Ground-state bootstrap of three coupled Kerr oscillators with one-photon driving

Bosonic modes a, b and c have, with no cut-off on the number of quanta,
  H = a†²a² − 2a†a − 0.25(a† + a) + b†²b² − 2b†b − 0.25(b† + b) + c†²c² − 2c†c − 0.25(c† + c) + 0.25(a†b† + ab) + 0.25(b†c† + bc) + 0.25(a†c† + ac).
Bound its lowest eigenvalue E₀ on both sides.

Bounds, including derived ones, are rounded outwards (lower ones down, upper ones up). Widths, growth factors and percentages come from the printed numbers.

Means are taken in a ground state, averaged over (b, c) → (c, b), (a, b) → (b, a) and complex conjugation, so they are real. The equations of motion are
  [a, H] = 2a†a² − 2a + 0.25b† + 0.25c† − 0.25
  [b, H] = 2b†b² + 0.25a† − 2b + 0.25c† − 0.25
  [c, H] = 2c†c² + 0.25a† + 0.25b† − 2c − 0.25
Stationarity, ⟨[O, H]⟩ = 0, gives
  O = a: 2⟨a†a²⟩ − 2⟨a⟩ + 0.25⟨b⟩ + 0.25⟨c⟩ − 0.25 = 0
  O = a²: 4⟨a†a³⟩ − 2⟨a²⟩ + 0.5⟨b†a⟩ + 0.5⟨c†a⟩ − 0.5⟨a⟩ = 0
  O = ab: 2⟨a†a²b⟩ + 2⟨b†ab²⟩ + 0.25⟨a†a⟩ − 4⟨ab⟩ + 0.25⟨c†a⟩ + 0.25⟨b†b⟩ + 0.25⟨c†b⟩ − 0.25⟨a⟩ − 0.25⟨b⟩ + 0.25 = 0
  O = b: 2⟨b†b²⟩ + 0.25⟨a⟩ − 2⟨b⟩ + 0.25⟨c⟩ − 0.25 = 0
  O = c: 2⟨c†c²⟩ + 0.25⟨a⟩ + 0.25⟨b⟩ − 2⟨c⟩ − 0.25 = 0
No operator lowers the ground energy, so ⟨O†[H, O]⟩ ≥ 0:
  O = a: −2⟨a†²a²⟩ + 2⟨a†a⟩ − 0.25⟨ab⟩ − 0.25⟨ac⟩ + 0.25⟨a⟩ ≥ 0
  O = a†: 2⟨a†²a²⟩ + 2⟨a†a⟩ + 0.25⟨ab⟩ + 0.25⟨ac⟩ − 0.25⟨a⟩ − 2 ≥ 0
  O = a†a: −0.25⟨ab⟩ − 0.25⟨ac⟩ + 0.25⟨a⟩ ≥ 0
  O = a†b: 2⟨a†²b†a²b⟩ − 2⟨a†b†²ab²⟩ − 0.25⟨a†a²b⟩ + 4⟨a†b†ab⟩ − 0.25⟨a†abc⟩ + 0.25⟨b†ab²⟩ + 0.25⟨b†abc⟩ − 2⟨b†²b²⟩ + 0.25⟨a†ab⟩ − 0.25⟨b†ab⟩ − 0.5⟨ab⟩ − 0.25⟨bc⟩ + 0.25⟨b⟩ ≥ 0

With squares only, the optimum has ⟨(a†a − 1)(a†a − 2)⟩ = −0.028, which no whole number of quanta allows. Imposing the sign of such products, near the mean numbers that diagonalization gives for the Kerr modes and their total, closes 1.1% of its distance from the best upper bound found below.

By themselves, squares O†O with O above degree 2 add nothing, since their leading terms can't cancel. They count in the rows that impose both ⟨O†O⟩ ≥ 0 and ⟨O†[H, O]⟩ ≥ 0, which do not use the products. The table has the least and greatest ⟨H⟩ that the constraints allow, for all O up to a degree, from exactly checked semidefinite duals. The width between them is relative to 2.70, the best upper bound's gain over the best coherent state, whose energy is about −4.875.

constraints | free moments | lower | upper | width | seconds
squares only | 28 | −7.9019 | none | — | 0.09
squares and such products | 28 | −7.8981 | none | — | 0.2
both, degree 2 | 44 | −7.86 | −2.55 | 2.0 | 0.3
both, degree 3 | 155 | −7.76 | −6.73 | 0.38 | 6

A trial state with 18 oscillator states a mode gives E₀ ≤ −7.57. With constraints left out at degree 3, each bound's distance from the opposite end of the best interval, [−7.76, −7.57], grows by the factor in brackets:

restriction | lower | upper
O above degree 2 only annihilates | −7.85 (×1.5) | −2.60 (×5.0)
O above degree 2 has at most one creation operator | −7.80 (×1.2) | −2.80 (×4.8)
no O above degree 2 mixes modes | −7.85 (×1.5) | −5.85 (×1.9)
⟨O†[H, O]⟩ ≥ 0 only to degree 2, stationarity kept | −7.79 (×1.2) | −2.86 (×4.8)
⟨O†O⟩ only to degree 2 | −7.82 (×1.3) | −6.61 (×1.1)

With ⟨H⟩ at most the trial state's energy, the constraints bound other means, beside uncertified values.

mean of | certified at degree 3 | an optimum with squares only
a†a | [1.44, 1.76] | 1.64
a†²a² | [0.87, 1.58] | 1.26
a† + a | [0.24, 0.71] | 0.51
a†² + a² | [−1.0, 0.1] | −0.52
a†b + b†a | [0.4, 1.9] | 1.28
a†b† + ab | [−2.3, −1.1] | −1.91
a†b†ab | [2.18, 3.15] | 2.77

The best coherent state, rounded to a = 0.2 − 1.1i, b = 0.3 − 1.1i and c = 0.3 − 1.1i, gives E₀ ≤ −4.867. On the Fock states |1, 1, 1⟩, |1, 1, 2⟩, |1, 2, 1⟩, |2, 1, 1⟩, |2, 2, 2⟩,
  H = [−6, −0.25√2, −0.25√2, −0.25√2, 0; −0.25√2, −6, 0, 0, 0.5; −0.25√2, 0, −6, 0, 0.5; −0.25√2, 0, 0, −6, 0.5; 0, 0.5, 0.5, 0.5, −6],
and the vector (−0.71, −0.71, −0.71, −0.71, 1) gives E₀ ≤ −7.06. The ratio ⟨a†²a²⟩/⟨a†a⟩² is in [0.28, 0.77], so the number distribution is narrower than Poisson's.